Carrying a lower bound's operators from one geometry to the next: 5 electrons in 5 orbitals of HOCH₂···H···AlH₂ with H1 1.10 Å from C and 2.84 Å from Al

The reacting complex HOCH₂···H···AlH₂, with H1 1.10 Å from C and 2.84 Å from Al, in a straight line. We keep 5 electrons in 5 atom-centred combinations of ROHF/cc-pVDZ orbitals of the doublet, and freeze the other 28. They are 1 = s(H1), 2 = sp(C→H1), 3 = p(O), 4 = sp(Al), 5 = p(Al).

Let a_p and b_p remove an up and a down electron from orbital p, and E_pq = a_p†a_q + b_p†b_q. Then H = Σ h_pq E_pq + ½ Σ (pq|rs) (E_pq E_rs − δ_qr E_ps) is defined by these rounded integrals, with h_pq = h_qp and (pq|rs) = (qp|rs) = (rs|pq). Any others are set to zero. That can drop small repulsion integrals. With that and the rounding, this H is only a model of the active space. Energies are in millihartree.
h11 = −1632, h22 = −1807, h33 = −1953, h44 = −984, h55 = −752, h12 = −429, h13 = −9, h14 = −84, h15 = 2, h23 = 73, h24 = 37, h25 = −1, h34 = 1, h35 = 1, h45 = 2
(11|11) = 822, (11|22) = 502, (11|33) = 243, (11|44) = 252, (11|55) = 177, (22|22) = 802, (22|33) = 328, (22|44) = 177, (22|55) = 137, (33|33) = 768, (33|44) = 134, (33|55) = 111, (44|44) = 378, (44|55) = 291, (55|55) = 312
(12|12) = 16, (14|14) = 4, (23|23) = 3, (45|45) = 34
(11|12) = 29, (11|14) = −11, (11|23) = 8, (11|24) = −7, (22|12) = 7, (22|14) = −10, (22|23) = 15, (22|24) = −2, (33|12) = −6, (33|13) = −5, (33|34) = 3, (44|14) = 2, (55|14) = −4, (55|24) = 2
(12|14) = −2, (15|45) = −2

E₀ is the lowest energy of this finite-basis H for 5 electrons with total spin 1/2. ⟨H⟩ is linear in the moments γ_pq = ⟨E_pq⟩ and Γ(pq|rs) = ⟨E_pq E_rs⟩ − δ_qr γ_ps, the spin-free one- and two-electron reduced density matrices (RDMs). As H is real, we can take the state to be real, with γ_pq = γ_qp and Γ(pq|rs) = Γ(rs|pq) = Γ(qp|sr). Minimizing ⟨H⟩ over all values of the moments that meet a chosen set of necessary conditions is a semidefinite program, and gives a lower bound (the variational 2-RDM method, or bootstrap).

Our operators are the excitations E_pq, the triplet excitations M_pq = √6 b_p†a_q, the singlet pairs S_pq = b_q a_p + b_p a_q, the triplet pairs T_pq = √6 a_q a_p, the hole pairs S† and T†, and c_p = √2 a_p and c†. The square roots only clear fractions. Averaging a state over all directions of its spin leaves γ and Γ unchanged, so we always do so, for trial states too. Then γ and Γ determine the averages of our operators' products. Normal ordering gives
⟨E_pq†E_rs⟩ = δ_pr γ_qs + Γ(qp|rs)
⟨S_pq†S_rs⟩ = Γ(pr|qs) + Γ(ps|qr)
⟨T_pq†T_rs⟩ = Γ(pr|qs) − Γ(ps|qr)

The N-representability conditions that we impose are:
- Sum rules, two for the number of electrons and one for the total spin: Σ γ_pp = 5, Σ_r Γ(pq|rr) = 4γ_pq and Σ Γ(pq|qp) = −4.
- Box bounds: 0 ≤ γ_pp ≤ 2, 0 ≤ Γ(pp|qq) ≤ 4, and any other γ is within ±1 and Γ within ±2.
- ⟨A†A⟩ ≥ 0 for each single operator A above.
- The square O†O has ⟨O†O⟩ ≥ 0 for every real combination O of the operators in a chosen basis, so that their moment matrix ⟨A†B⟩ is positive semidefinite. It has a block for each type of operator, and the constant 1 counts as type E. Complete blocks give the P (S, T), Q (S†, T†) and G (E, M) conditions.

This H is small enough to diagonalize, so we do that first. To make a trial state, we take the main kets of the exact lowest state, and optimize and round their amplitudes. This trial state, which we don't normalize, gives an upper bound. In its kets, pq creates the singlet pair a_p†b_q† + a_q†b_p†, pp creates a_p†b_p†, and a lone p creates a_p†.
ψ = 500|12 33 4⟩ + 471|22 33 4⟩ + 379|11 33 4⟩ − 88|11 33 2⟩ + 88|22 33 1⟩ + 63|13 22 4⟩ − 56|33 44 2⟩ − 50|11 23 4⟩ − 43|33 44 1⟩ − 16|14 33 2⟩ − 15|22 44 3⟩ − 11|12 33 5⟩ − 10|11 22 3⟩ − 10|22 33 5⟩ − 8|11 33 5⟩ + 7|23 44 1⟩ − 6|12 44 3⟩ + 4|11 22 4⟩ − 4|11 44 3⟩ − 3|14 22 3⟩
Its energy is U ≈ −5948.169, and its correlation energy, counted from the determinant of its most occupied natural orbitals, is 13.9. The orbitals hold 0.93, 1.10, 1.98, 0.99 and 0.00 electrons. By the gap we mean U minus the lower bound, and by a gain or loss a rise or fall of the lower bound. We also solve with complete blocks beforehand, and use that bound and E₀ to judge our progress and decide when to stop.

We start from 25 operators, and add 22 by a quick search that, after each solve, takes the candidate with the highest estimated gain per operator. That gives this basis:
Complete blocks: S†, T†
Block E: 1, E11, E12, E21, E22, E23, E31
Block M: M15, M45
Block S: S11, S12, S14, S22, S23, S24, S44, S55
Block T: T12, T13, T14, T24, T25
The bound is then −5953.15.

At each step we look for single operators or small groups that would rule out the current minimizer, and shortlist them, mainly by cheap estimates that use ψ. We try each candidate by solving again, and keep the one that raises the bound most per operator. Those that we show or work through are picked afterwards: the winner, and a sample that favours large gains and violations. Choices are made before rounding, and ties or very near ties are broken arbitrarily. Gains, losses and computed bounds follow from the rounded gaps, so a very small gain or loss shows as zero. Moments, matrix entries, weights and other diagnostics are each rounded from unrounded values, so they can disagree in the last digits, or show as zero when small. Numbers are computed in floating point unless they are called proved. Proved bounds are rounded outwards, and the windows between them come from the printed numbers, as do percentages. By the minimizer we mean the optimal moments, taken near their analytic centre if they aren't unique.

In tables, O combines the new operators, and perhaps some already in the basis, so that its square has a negative average at the minimizer.

Steps 1 to 3, showing only what we keep:
step | gap | add | O | ⟨O†O⟩ | in ψ | gain
1 | 4.98 | E33 | E22 + 0.95 E33 − 0.9 E21 − 2.1 | −0.039 | 0.034 | 1.22
2 | 3.76 | S45 | S45 + 0.7 S14 − 0.7 S24 | −1.9 | 0.02 | 0.66
3 | 3.10 | S13 | S24 − 0.8 S14 + 0.5 S13 − 0.4 S23 | −0.035 | 0.062 | 0.42

The dual solution is a certificate: it writes ⟨H⟩ as the bound plus nonnegative terms, such as weighted squares. A term's slack is its value in ψ, so the slacks add up to the gap and show where the bound, or ψ, falls short. In a tight certificate, an operator's square can therefore have a large weight only if the operator nearly annihilates ψ. A certificate's split into squares isn't unique, so squares that we quote in different places can come from different splits. If a square averages to −v at the minimizer, forcing it up to zero should raise the bound by about kv²/2, where k is its stiffness. A new operator often gains more than that, since it allows other squares too. One extra solve gives the stiffness of every square: 1/k = gᵀ(∇²Φ)⁻¹g, where g is the gradient of that average with respect to the independent moments, and Φ = −μ Σ log det is the interior-point solver's barrier, summed over the blocks and scalar inequalities, at the central path's point with μ = gap/200.

Step 4. The gap is 2.675. We try 51 candidates, and show 8.
Slack in each block or other part of the certificate, leaving out any that rounds to zero: single operators 0.03, E 0.18, M 0.01, S 0.70, S† 0.65, T 0.81, T† 0.30.
Terms with most slack, taking at most one from each block: the square of T12 + 0.43 T24 − 0.31 T14 + 0.11 T13 + … with weight 37 has 0.6; the square of S24 − 0.85 S14 + 0.55 S11 − 0.4 S44 + … with weight 8.4 has 0.5.
add | lowest eigenvector of the enlarged matrix | eigenvalue −v | eigenvector's square in ψ | k | kv²/2 | gain
E34 | 0.8 E34 + 0.3 E11 + 0.3 E22 − 0.2 E21 + … | −0.027 | 0.0057 | 120 | 0.044 | 0.083
E45 | 0.7 E45 + 0.4 E11 + 0.3 E21 − 0.3 E22 + … | −0.14 | 0.001 | 2.0 | 0.020 | 0.002
E55 | 0.6 E55 − 0.4 E31 − 0.4 E11 + 0.4 E12 + … | −0.012 | 0.0033 | 88 | 0.006 | 0.162
M21 | 0.8 M15 − 0.6 M45 + 0.3 M21 | −0.085 | 0.090 | 0.30 | 0.001 | 0.000
M55 | 0.7 M15 + 0.7 M55 + … | −1.0 | <0.01 | 0.015 | 0.008 | 0.001
S34 | 0.6 S24 − 0.5 S14 + 0.4 S12 + 0.2 S34 + … | −0.043 | 0.030 | 29 | 0.027 | 0.154
T23 | 0.5 T14 − 0.5 T24 − 0.4 T25 − 0.4 T23 + … | −0.071 | 0.028 | 29 | 0.073 | 0.231
c1, c2, c5 | 0.8 c5 + 0.4 c1 − 0.4 c2 | −0.045 | 0.016 | 66 | 0.067 | 0.057
We keep T23, which takes a triplet pair from sp(C→H1) and p(O). The new certificate has T23 in the square of T12 + 0.19 T24 + 0.09 T13 + 0.04 T23 + …, with weight 171.

Steps 5 to 13, showing only what we keep:
step | gap | add | O | ⟨O†O⟩ | in ψ | gain
5 | 2.444 | E24 | E31 − 0.33 E21 + 0.2 E22 + 0.2 E24 | −0.0043 | 0.014 | 0.313
6 | 2.131 | E14 | E24 + 0.7 E14 − 0.1 | −0.013 | 0.030 | 0.285
7 | 1.846 | E41 | E11 + 0.98 E22 + 0.9 E33 − 0.15 E14 + 0.1 E41 − 3.8 | −0.0027 | 0.00087 | 0.183
8 | 1.663 | E42 | E11 − E42 − 0.96 E22 + 0.82 E41 − 0.8 E12 + 0.8 E21 | −0.013 | 0.051 | 0.200
9 | 1.463 | T35 | T35 − 0.6 T13 + 0.6 T23 | −0.32 | 0.068 | 0.152
10 | 1.311 | S34 | S24 − 0.8 S14 + 0.16 S34 | −0.0089 | 0.041 | 0.150
11 | 1.161 | S35 | S35 + S55 | −0.12 | <0.001 | 0.082
12 | 1.079 | T34 | T35 − 0.35 T14 + 0.3 T24 + 0.1 T34 | −0.0052 | 0.010 | 0.043
13 | 1.036 | E13 | (no short one found with round coefficients and a sizeable violation) | – | – | 0.049

Step 14. The gap is 0.987. We try 43 candidates, and show 7.
Gains from some candidates: E15 and E55 → 0.032; E44 → 0.028; E55 → 0.028; M13 → 0.000; M55 → 0.000; S15 → 0.006; T45 → 0.003.
A larger group can help where its members can't. So when progress is slow, we may also add many of a block's operators at once, and repeatedly drop those that the certificate needs least. Of the groups along the way that are small enough for one step (never over 14) and keep over 15% of the gain that the pruning starts with, we take the one that gains most per operator. Blocks that are hardly violated or lack fewer than four operators are left out. A dash means that the operators added gain too little to be worth pruning, or that pruning left no such group.
block | lowest eigenvalue if complete | missing operators | gain from all | group left by pruning | its gain | per operator
E | −0.32 | 13 | 0.114 | E15, E25, E32, E34, E44 | 0.083 | 0.017
M | −0.88 | 23 | 0.808 | M21, M22, M23, M24, M44 | 0.424 | 0.085
We keep M21, M22, M23, M24 and M44.

Steps 15 and 16, showing only what we keep:
step | gap | add | O | ⟨O†O⟩ | in ψ | gain
15 | 0.563 | S33 | S22 − 0.93 S12 + 0.9 S44 + 0.32 S23 − 0.18 S13 + 0.03 S33 | −0.00074 | 0.0013 | 0.043
16 | 0.520 | M31 | M31 + 0.6 M21 − 0.56 M22 − 0.13 M24 − 0.07 M23 + 0.04 M44 | −0.0062 | 0.0047 | 0.077

With 20 operators added, the gap is 0.443. We stop here, and accept this gap against the 0.097 that complete blocks would leave. We try removing each operator in turn, and drop S15†, S55† and T15†, which add little. The gap is then 0.448.

The sum-of-squares certificate for the conditions that we chose, rounded to rational numbers and verified in exact arithmetic, proves E₀ ≥ −5948.617. These are some of its main squares:
weight | operator | slack
235 | E22 + 0.65 E11 + 0.35 E33 − 2.34 + … | 0.051
152 | S12 − 0.94 S22 − 0.24 S23 − 0.17 S11 + … | 0.056
118 | M21 − 0.75 M22 − 0.17 M24 + 0.14 M31 + … | 0.104
47 | S11† + 0.77 S12† − 0.19 S22† + 0.16 S14† + … | 0.009
The sum E11 + E22 counts the electrons in s(H1) and sp(C→H1) together, and that number fluctuates much less than its parts: its variance is 0.037 in ψ, against 0.41 for E22 alone.
The operator S12 − 0.9 S22 takes an electron from the antibonding combination of s(H1) and sp(C→H1), φ1 − 0.9φ2 (where φ_p is orbital p), which holds only 0.05 electrons. So its square averages to only 0.064 in ψ, against 1.2 for S12 alone.
The operator M21 − 0.9 M22 takes an electron from the antibonding combination of s(H1) and sp(C→H1), φ1 − 0.9φ2, which holds only 0.05 electrons. So its square averages to only 0.12 in ψ, against 1.0 for M21 alone.

With the trial state, we have proved −5948.617 ≤ E₀ ≤ −5948.168, a window of 0.449, or 3.2% of ψ's correlation energy. Our earlier diagonalization gave E₀ ≈ −5948.198, so the lower bound is off by 0.419 and the upper by 0.030.

The next geometry: 5 electrons in 5 orbitals of HOCH₂···H···AlH₂ with H1 1.14 Å from C and 2.25 Å from Al. We number each geometry's orbitals to match the last as well as we can, by their names, integrals and mean-field density, and carry each operator over by those numbers. H now has these integrals:
h11 = −1694, h22 = −1821, h33 = −1969, h44 = −1071, h55 = −835, h12 = −412, h13 = −9, h14 = −160, h15 = 6, h23 = 73, h24 = 35, h25 = −1, h34 = 3, h35 = 2, h45 = 5
(11|11) = 849, (11|22) = 498, (11|33) = 242, (11|44) = 305, (11|55) = 211, (22|22) = 788, (22|33) = 327, (22|44) = 205, (22|55) = 158, (33|33) = 767, (33|44) = 148, (33|55) = 124, (44|44) = 378, (44|55) = 297, (55|55) = 312
(12|12) = 15, (14|14) = 7, (23|23) = 3, (45|45) = 37
(11|12) = 25, (11|14) = −6, (11|23) = 8, (11|24) = −6, (11|45) = −3, (22|12) = 6, (22|14) = −9, (22|23) = 14, (22|24) = 4, (33|12) = −6, (33|13) = −6, (33|14) = 2, (33|34) = 3, (44|14) = 9, (44|34) = 2, (55|14) = −2
(12|14) = −3, (12|24) = −2, (15|45) = −2

As before, we first diagonalize H, solve with complete blocks, and make a trial state:
ψ = 500|12 33 4⟩ + 482|22 33 4⟩ + 394|11 33 4⟩ − 158|11 33 2⟩ + 149|22 33 1⟩ − 132|33 44 2⟩ − 100|33 44 1⟩ + 63|13 22 4⟩ − 61|14 33 2⟩ − 51|11 23 4⟩ − 29|22 44 3⟩ − 20|11 22 3⟩ − 18|12 33 5⟩ − 17|22 33 5⟩ + 15|23 44 1⟩ − 13|11 33 5⟩ − 13|14 22 3⟩ − 9|12 44 3⟩ − 5|11 44 3⟩ + 5|33 45 2⟩ + 4|11 22 4⟩ + 4|11 24 3⟩ + 4|33 45 1⟩ + 4|33 55 1⟩ + 4|33 55 2⟩ − 3|22 35 4⟩ − 2|12 35 4⟩
Its energy is U ≈ −6043.598, and its correlation energy, counted from the determinant of its most occupied natural orbitals, is 15.0. The orbitals hold 0.94, 1.10, 1.98, 0.98 and 0.00 electrons.

With the same 64 operators, the bound is −6046.335 and the gap is 2.737. This is what removing some of them would lose, for the last H and for this one:
operator | loss before | loss now
E12 | 0.065 | 0.210
E21 | 0.095 | 0.26
S13† | 0.135 | 0.26
S33† | 0.949 | 1.25
S44† | 0.752 | 5.31
T34 | 0.009 | 0.047
T35 | 0.040 | 0.136
T23† | 0.128 | 0.38
T24† | 0.113 | 0.92
T25† | 0.076 | 1.22

Step 1. The gap is 2.737. We try 43 candidates, and show 9.
Slack by part: single operators 0.06, E 0.43, M 0.52, S 0.35, S† 0.25, T 0.38, T† 0.75.
Terms with most slack: the square of T12† + 0.61 T14† + 0.32 T24† + 0.17 T13† + … with weight 24 has 0.6; the square of M21 − 0.72 M22 − 0.29 M24 + 0.13 M31 + … with weight 113 has 0.5.
add | eigenvector | −v | in ψ | k | kv²/2 | gain
E25, E35, E44 | 0.6 E25 + 0.5 E44 + 0.5 E35 − 0.3 E11 + … | −0.27 | 0.003 | 0.087 | 0.003 | 0.409
E34 | 0.8 E34 − 0.3 E31 + 0.3 E22 + 0.2 E24 + … | −0.0077 | 0.0045 | 2700 | 0.080 | 0.126
E44 | 0.6 E31 + 0.6 E44 − 0.3 E33 + 0.3 E11 + … | −0.0085 | 0.0017 | 950 | 0.034 | 0.199
E45 | 0.7 E45 − 0.5 E42 + 0.4 E41 − 0.2 E11 + … | −0.24 | 0.015 | 0.16 | 0.005 | 0.155
M34 | 0.7 M34 − 0.5 M21 + 0.4 M22 − 0.2 M31 + … | −0.027 | 0.0013 | 730 | 0.27 | 0.348
S15 | 0.7 S15 + 0.4 S11 + 0.4 S55 − 0.3 S12 + … | −0.23 | 0.001 | 0.015 | <0.001 | 0.022
S25 | 0.7 S25 − 0.6 S55 − 0.3 S44 − 0.3 S45 + … | −0.25 | 0.001 | 0.0055 | <0.001 | 0.310
T15 | 0.7 T15 − 0.6 T12 − 0.4 T14 − 0.2 T13 + … | −0.13 | 0.015 | 0.0052 | <0.001 | 0.000
T45 | 0.7 T45 + 0.5 T14 − 0.5 T24 − 0.1 T12 + … | −0.46 | 0.015 | 0.59 | 0.062 | 0.053
We keep M34, which moves an electron from sp(Al) to p(O) and flips its spin. Since M34 puts an electron into the nearly full p(O), it nearly annihilates ψ, and its square averages to only 0.030 there. The new certificate has M34 in the square of M34 − 0.52 M31 − 0.22 M21 − 0.21 M45 + …, with weight 20, and its cross terms with M34 supply −63 of the coefficient −320 of γ14 in ⟨H⟩.

Step 2. The gap is 2.389. We try 38 candidates, and show 6.
add | eigenvector | −v | in ψ | k | kv²/2 | gain
E34 | 0.8 E34 + 0.3 E22 + 0.3 E24 − 0.3 E31 + … | −0.0093 | 0.0041 | 3400 | 0.15 | 0.139
E44 | 0.6 E31 + 0.6 E44 − 0.3 E33 + 0.2 E11 + … | −0.0084 | 0.0017 | 850 | 0.030 | 0.100
E45 | 0.7 E45 − 0.4 E11 + 0.3 E12 + 0.2 E22 + … | −0.11 | 0.013 | 0.024 | <0.001 | 0.107
M25 | 0.7 M25 + 0.6 M45 + 0.3 M15 + 0.3 M21 + … | −0.11 | 0.010 | 0.038 | <0.001 | 0.033
S25 | 0.7 S25 − 0.6 S45 − 0.2 S44 − 0.2 S55 + … | −0.14 | 0.001 | 0.041 | <0.001 | 0.244
T45 | 0.7 T45 + 0.5 T25 + 0.3 T14 − 0.3 T24 + … | −0.13 | 0.007 | 0.54 | 0.005 | 0.012
We keep S25, which takes a singlet pair from sp(C→H1) and p(Al). To see why S25 and S24 go together, note that S25|12 33 5⟩ = S24|12 33 4⟩. These kets have amplitudes −18 and 500 in ψ, so they cancel in S25 + 0.036 S24. Its square averages to 0.000061 in ψ, against 0.00065 for S25 alone. The new certificate has S25 in the square of S25 + 0.17 S35 + 0.03 S11 + 0.024 S24 + …, with weight 32.

Steps 3 to 9, showing only what we keep:
step | gap | add | O | ⟨O†O⟩ | in ψ | gain
3 | 2.145 | E15 | E15 − 0.6 E24 − 0.4 E14 | −0.063 | 0.018 | 0.318
4 | 1.827 | E45 | E45 − 0.6 E42 + 0.4 E41 | −0.12 | 0.036 | 0.069
5 | 1.758 | M11, M12 | M45 − 0.8 M15 − 0.7 M11 + 0.7 M12 − 0.2 M24 | −0.074 | 0.035 | 0.319
6 | 1.439 | M42 | M12 + 0.9 M22 − 0.5 M45 + 0.26 M42 − 0.04 M44 | −0.0072 | 0.0062 | 0.132
7 | 1.307 | M41 | M21 + 0.7 M11 − 0.7 M31 + 0.3 M41 − 0.1 M42 | −0.0077 | 0.0079 | 0.298
8 | 1.009 | M14 | M15 + 0.9 M34 + 0.7 M14 + 0.6 M45 + 0.5 M24 + 0.2 M44 | −0.014 | 0.026 | 0.123
9 | 0.886 | E44 | E15 + 0.4 E44 − 0.2 E33 + 0.17 E14 − 0.1 E41 | −0.0028 | 0.0021 | 0.104

With 10 operators added, the gap is 0.782. We stop here, and accept this gap against the 0.398 that complete blocks would leave. We try removing each operator in turn, and drop E13, M45, T12, T14, T24, T34 and T45†, which add little. The gap is then 0.812.

The sum-of-squares certificate for the conditions that we chose, rounded to rational numbers and verified in exact arithmetic, proves E₀ ≥ −6044.411. These are some of its main squares:
weight | operator | slack
322 | E22 + 0.73 E11 + 0.22 E33 − 2.1 + … | 0.12
112 | M21 − 0.91 M22 − 0.55 M12 + 0.33 M11 + … | 0.22
111 | S22 − 0.57 S12 − 0.52 S11 + 0.39 S24 + … | 0.05
34 | S11† − 0.79 S22† + 0.41 S14† + 0.33 S44† + … | 0.03
The sum E11 + E22 counts the electrons in s(H1) and sp(C→H1) together, and that number fluctuates much less than its parts: its variance is 0.086 in ψ, against 0.40 for E22 alone.

With the trial state, we have proved −6044.411 ≤ E₀ ≤ −6043.598, a window of 0.813, or 5.4% of ψ's correlation energy. Our earlier diagonalization gave E₀ ≈ −6043.648, so the lower bound is off by 0.763 and the upper by 0.050.

The next geometry: 5 electrons in 5 orbitals of HOCH₂···H···AlH₂ with H1 1.80 Å from C and 1.60 Å from Al. The orbitals are now 1 = s(H1), 2 = sp(C), 3 = p(O), 4 = sp(Al→H1), 5 = p(Al). H now has these integrals:
h11 = −1621, h22 = −1645, h33 = −1932, h44 = −1066, h55 = −884, h12 = −132, h13 = −5, h14 = −293, h15 = 1, h23 = 76, h24 = 6, h34 = 6, h35 = 2
(11|11) = 811, (11|22) = 343, (11|33) = 198, (11|44) = 368, (11|55) = 253, (22|22) = 635, (22|33) = 323, (22|44) = 198, (22|55) = 158, (33|33) = 765, (33|44) = 145, (33|55) = 124, (44|44) = 386, (44|55) = 306, (55|55) = 312
(12|12) = 7, (14|14) = 14, (15|15) = 2, (23|23) = 3, (45|45) = 42
(11|12) = −4, (11|13) = −2, (11|14) = 12, (11|23) = 5, (11|24) = −5, (22|14) = 3, (22|23) = 8, (22|24) = 12, (33|12) = −3, (33|14) = 5, (33|23) = −2, (33|24) = 4, (33|34) = 2, (44|12) = −5, (44|14) = 23, (44|24) = −7, (55|12) = −2, (55|14) = 4, (55|24) = −4
(12|14) = −2

As before, we first diagonalize H, solve with complete blocks, and make a trial state:
ψ = 200|11 33 2⟩ + 187|14 33 2⟩ + 139|33 44 2⟩ − 66|22 33 1⟩ − 65|22 33 4⟩ − 60|11 33 4⟩ + 44|14 22 3⟩ + 42|11 22 3⟩ + 42|33 44 1⟩ − 40|12 33 4⟩ + 35|22 44 3⟩ + 11|11 23 4⟩ − 8|23 44 1⟩ − 7|13 22 4⟩ − 7|33 55 2⟩ − 5|11 24 3⟩ + 4|12 44 3⟩
Its energy is U ≈ −5674.757, and its correlation energy, counted from the determinant of its most occupied natural orbitals, is 13.2. The orbitals hold 1.12, 1.06, 1.95, 0.86 and 0.00 electrons, each rounded separately.

With the same 67 operators, the bound is −5677.161 and the gap is 2.404. This is what removing some of them would lose, for the last H and for this one:
operator | loss before | loss now
E21 | 0.365 | 0.525
E45 | 8.15 | 0.001
M31 | 0.181 | 0.093
S11 | 0.308 | 5.16
S13 | 0.054 | 0.042
S14 | 8.15 | 0.200
S25 | 0.191 | 0.201
S33 | 0.118 | 0.392
T13 | 0.017 | 0.001
T13† | 0.027 | 0.003

Step 1. The gap is 2.404. We try 38 candidates, and show 10.
Slack by part: E 0.84, M 0.36, S 0.78, S† 0.27, T 0.01, T† 0.14.
Terms with most slack: the square of E22 + 0.93 E33 − 0.75 E44 − 2.44 + … with weight 45 has 0.5; the square of S55 + 0.2 S11 − 0.13 S24 + 0.11 S45 + … with weight 74 has 0.44; the square of M14 + 0.87 M44 − 0.82 M41 − 0.57 M11 + … with weight 47 has 0.31.
(a) The minimizer has Γ(14|55) = 0.006 (0.000 in ψ; coefficient 8 in ⟨H⟩, counting every term with this moment) and Γ(15|51) = −0.006 (0.000 in ψ; coefficient 2 in ⟨H⟩). For A = S15, B = S45 and C = S25,
⟨A†A⟩ = Γ(11|55) + Γ(15|51) = 0
⟨A†B⟩ = Γ(14|55) + Γ(15|54) = 0.006, ⟨B†B⟩ = Γ(44|55) + Γ(45|54) = 0.000
⟨A†C⟩ = Γ(12|55) + Γ(15|52) = 0.003, ⟨B†C⟩ = Γ(24|55) + Γ(25|54) = 0, ⟨C†C⟩ = Γ(22|55) + Γ(25|52) = 0.001
So O = A − 0.9B − 0.5C has ⟨O†O⟩ = −0.014, against 0.0001 in ψ.
Adding S15 would give the enlarged matrix the lowest eigenvalue −0.018, whose eigenvector's square has stiffness 0.0056, which suggests a gain of less than 0.001. It gains 0.050.
(b) The minimizer has Γ(15|51) = −0.006 (0.000 in ψ; coefficient 2 in ⟨H⟩). For A = E15 and B = E13,
⟨A†A⟩ = γ55 + Γ(15|51) = 0.0001
⟨A†B⟩ = γ35 + Γ(13|51) = −0.026, ⟨B†B⟩ = γ33 + Γ(13|31) = 0.86
So O = A + 0.03B has ⟨O†O⟩ = −0.00069, against 0.0014 in ψ.
Adding E13 would give eigenvalue −0.0047 and stiffness 0.65, so we expect less than 0.001. It gains 0.246.
(c) The minimizer has Γ(24|55) = 0.005 (0.000 in ψ; coefficient −8 in ⟨H⟩) and Γ(25|54) = −0.005 (0.000 in ψ; coefficient 0 in ⟨H⟩). For A = T45 and B = T25,
⟨A†A⟩ = Γ(44|55) − Γ(45|54) = 0
⟨A†B⟩ = Γ(24|55) − Γ(25|54) = 0.0098, ⟨B†B⟩ = Γ(22|55) − Γ(25|52) = 0.010
So O = A − 0.6B has ⟨O†O⟩ = −0.0082, against 0.00031 in ψ.
Adding T45 would give eigenvalue −0.010 and stiffness 15, so we expect 0.001. It gains 0.141.
Gains from other candidates: E32 → 0.200; E51 → 0.078; M32 → 0.115; M35 → 0.000; M54 → 0.000; S15† → 0.000; S55† → 0.172.
We keep E13, which moves an electron from p(O) to s(H1).

With 1 operator added, the gap is 2.158. We stop here, and accept this gap against the 1.343 that complete blocks would leave. We try removing each operator in turn, and drop 12 that add little. We keep these, with a gap of 2.242:
Block E: 1, E11, E12, E13, E14, E21, E22, E23, E24, E31, E33, E41, E44
Block M: M11, M12, M14, M21, M24, M31, M34, M41, M42, M44
Block S: all but S15
Block S†: all but S15† and S55†
Block T: T25, T35
Block T†: T12†, T14†, T23†, T34†

The sum-of-squares certificate for the conditions that we chose, rounded to rational numbers and verified in exact arithmetic, proves E₀ ≥ −5677.000. These are some of its main squares:
weight | operator | slack
110 | E11 + 0.34 E44 − 0.33 E33 − 0.76 + … | 0.23
62 | E22 + 0.82 E33 − 0.78 E44 − 1.87 + … | 0.34
49 | M14 − 0.82 M41 + 0.82 M44 − 0.63 M11 + … | 0.27
49 | S11 − 0.86 S44 − 0.72 S24 − 0.28 S14 + … | 0.19
The sum E11 + E44 counts the electrons in s(H1) and sp(Al→H1) together, and that number fluctuates much less than its parts: its variance is 0.087 in ψ, against 0.39 for E44 alone.

With the trial state, we have proved −5677.000 ≤ E₀ ≤ −5674.757, a window of 2.243, or 17% of ψ's correlation energy. Our earlier diagonalization gave E₀ ≈ −5674.931, so the lower bound is off by 2.069 and the upper by 0.174.

Here is a summary, with the gap that each H has if we give it the final basis, or complete blocks:
H1–C minus H1–Al in Å | gap at first | added | dropped | kept | gap then | with the final basis | with complete blocks
−1.74 | 4.98 | 20 | 3 | 64 | 0.448 | 11.31 | 0.097
−1.11 | 2.737 | 10 | 7 | 67 | 0.812 | 26.38 | 0.398
0.2 | 2.404 | 1 | 12 | 56 | 2.242 | 2.242 | 1.343